Weighted clusters for the spin-1 Heisenberg model on a four-coordinated hexagonal net, J = (0.6, 0.5, 1)

Spins 1 sit on an infinite four-coordinated hexagonal net. Its 3D cell has twelve sites (A1 to A12), and A11(1,0,0) is A11 shifted by (1,0,0) cells. Each cell's 24 bonds form three symmetry classes:
class 1, J₁ = 0.6: A1–A3, A1–A4, A2–A5, A2–A11(1,0,0), A3–A6, A4–A8(0,0,1), A5–A10, A6–A7, A7–A8, A9–A10, A9–A12, A11–A12(−1,0,1) (making chains)
class 2, J₂ = 0.5: A1–A2, A3–A5, A4–A11(1,0,0), A6–A10, A7–A9, A8–A12 (making dimers)
class 3, J₃ = 1: A1–A11, A2–A3(1,1,0), A4–A12(0,1,1), A5–A6(0,1,0), A7–A10(1,0,0), A8–A9(1,1,0) (making dimers)
H = Σ J Sᵢ·Sⱼ counts each bond once, with ħ = 1. Bound the ground-state energy per site, e.

Bounds are rounded outwards (lower ones down, upper ones up). Gaps and percentages come from the printed numbers.

Let c₁, c₂, c₃ be the means of ⟨S·S⟩ over each class. Then e = 0.6 c₁ + 0.25 c₂ + 0.5 c₃. Adding angular momenta shows c₂ + c₃ ≥ −3 on a two-arm star (A1, A2, A11), 2c₁ + c₃ ≥ −4 on a three-arm star (A1, A3, A4, A11) and c₁ + c₂ + c₃ ≥ −4 on a three-arm star (A1, A2, A3, A11). Multiplying by 0.15, 0.25 and 0.1 and summing gives e ≥ −1.8500.

Any state bounds e from above. These repeat a unit along the given cell vectors, perhaps with commuting or disjoint gates on top, so that interval arithmetic can evaluate them on the infinite lattice.
optimized unit | repeated by | e ≤
24 unentangled spins | (1,2,0) (1,0,0) (0,0,1) | −1.0415
24 spins with 48 commuting gates exp(−iθSᶻSᶻ), one a bond, in local axes | (1,2,0) (1,0,0) (0,0,1) | −1.2333
three 8-site clusters | (1,2,0) (1,0,0) (0,0,1) | −1.2199
three 8-site clusters joined by four 3-site and six 2-site gates | (1,2,0) (1,0,0) (0,0,1) | −1.2839

For Anderson's cluster bound, spread one cell's total couplings, 7.2 for c₁, 3 for c₂ and 6 for c₃, over the matching terms in a cluster, to make an operator W. Averaged over its symmetry copies, ⟨W⟩ = 12e in the ground state, so e ≥ λ/12 for its lowest eigenvalue λ. The weights can be tuned, and other terms added with weights that cancel over equivalent places, since neither changes that average. These are five of 38 clusters tried with tuned weights, each the best trade-off of bound and simplicity in its size range, except IV, picked as a weaker contrast:
I, A1 with its four neighbours: A1, A2, A3, A4, A11
II, A1 with its four neighbours and one further site: A1, A2, A3, A4, A11, A2(−1,−1,0)
III, a class-2 bond with its six neighbours: A1, A2, A4, A5, A3, A11(1,0,0), A11, A3(1,1,0)
IV, a class-3 bond with four of its six neighbours and two further sites: A1, A11, A3, A12(−1,0,1), A2, A4(−1,0,0), A5, A8(−1,0,1)
V, a class-2 bond with its six neighbours and two further sites: A1, A2, A4, A5, A3, A11(1,0,0), A11, A3(1,1,0), A6(0,1,0), A12(0,1,1)

The table has certified lower bounds on e, with the number of free weights in brackets. The gap is from a row's best bound to the best trial state's energy, relative to that energy's magnitude, 1.2839.
cluster | sites | bonds by class | equal weights | tuned weights | added pair terms | added four-site terms | gap | seconds
I | 5 | 2+1+1 | −1.7134 | −1.7134 (1) | −1.7134 (2) | none free | 33% | <0.1
II | 6 | 2+1+2 | −1.7611 | −1.7091 (2) | −1.7083 (6) | none free | 33% | 0.1
III | 8 | 4+3+2 | −1.7877 | −1.7062 (2) | −1.7062 (4) | none free | 33% | 0.6
IV | 8 | 4+4+1 | −1.9455 | −1.8189 (2) | −1.8189 (4) | none free | 42% | 0.7
V | 10 | 4+3+4 | −1.7395 | −1.6951 (3) | −1.6817 (12) | not run | 31% | 26
On V, tuned weights close 9.7% of the gap from −1.7395 and added pair terms 2.9%. The 6 sites of II beat the 8 of IV by 0.1106.

Number the sites of II from 1 to 6. Each row's terms share its weight evenly.
for | terms | equal weight | mean in a ground state of that W | tuned weight
c₁ | 1–3 | 3.6 | −1.075 | 3.7
c₁ | 1–4 | 3.6 | −1.326 | 3.5
c₂ | 1–2 | 3 | −1.229 | 3
c₃ | 1–5 | 3 | −1.229 | 5.4
c₃ | 3–6 | 3 | −1.706 | 0.6
Equal weights let c₃ be −1.706 on 3–6 but −1.229 on the equivalent 1–5. Tuning gives these two terms the weights 0.60 and 5.4, and both means become −1.425 in a mixture of the tuned W's lowest states. For total Sᶻ = 0, 1, 2, 3, 4, W's lowest levels are −20.5087, −20.5087, −20.5087, −19.9714, −19.1357, and no other sector goes below the least of them. With these rounded weights, interval Cholesky factorization proves W ≥ −20.5088, so e ≥ −1.7091.

That optimum still tells apart operators that the lattice makes equivalent. Added terms equalize the set below, the best of up to four tried, using one of the four further free weights.
added terms | mean beforehand | weight
S·S on 1–6 | 0.974 | −1.5
S·S on 4–5 | 0.985 | 1.5
The five earlier weights are now 3.5, 3.7, 3, 5.3, 0.7. With this rounding, W ≥ −20.4991, so e ≥ −1.7083, a gain of 0.0008.

The best lower bound is the table's entry for V with added pair terms, whose certificate isn't printed. So −1.6817 ≤ e ≤ −1.2839, which is 0.2424 to 0.6402 below the unentangled state's −1.0415. Diagonalizing 12 sites with periods (1,0,0) (0,1,0) (0,0,1) gives an uncertified −1.2100, which the upper bound rules out for the infinite lattice.
uncertified mean | optimum of cluster V | best trial state | difference × coefficient in e
c₁ | −1.1763 | −0.8633 | 0.1878
c₂ | −1.0988 | −0.5116 | 0.1468
c₃ | −1.4024 | −1.2761 | 0.0632
The last column adds up to 0.3978, which is cluster V's gap.

Retuning cluster III, without added terms, at other values of J₁ gives these bounds, beside its uncertified means:
J₁ | e ≥ | c₁ | c₂ | c₃
0 | −1.1615 | 0.00 | −1.14 | −1.75
0.2 | −1.2755 | −0.89 | −1.19 | −1.60
0.4 | −1.4768 | −1.09 | −1.18 | −1.49
0.8 | −1.9509 | −1.25 | −1.13 | −1.34
1 | −2.2057 | −1.29 | −1.10 | −1.28
1.4 | −2.7349 | −1.35 | −1.04 | −1.18
Used as a trial state at another J₁, the original ground state has energy e + (c₁)(J₁ − 0.6), which can't be below that row's bound. Since e ≤ −1.2839, J₁ = 1.4 gives c₁ ≥ (−2.7349 + 1.2839)/0.8 ≥ −1.814 and J₁ = 0 gives c₁ ≤ (−1.1615 + 1.2839)/(−0.6) ≤ −0.204.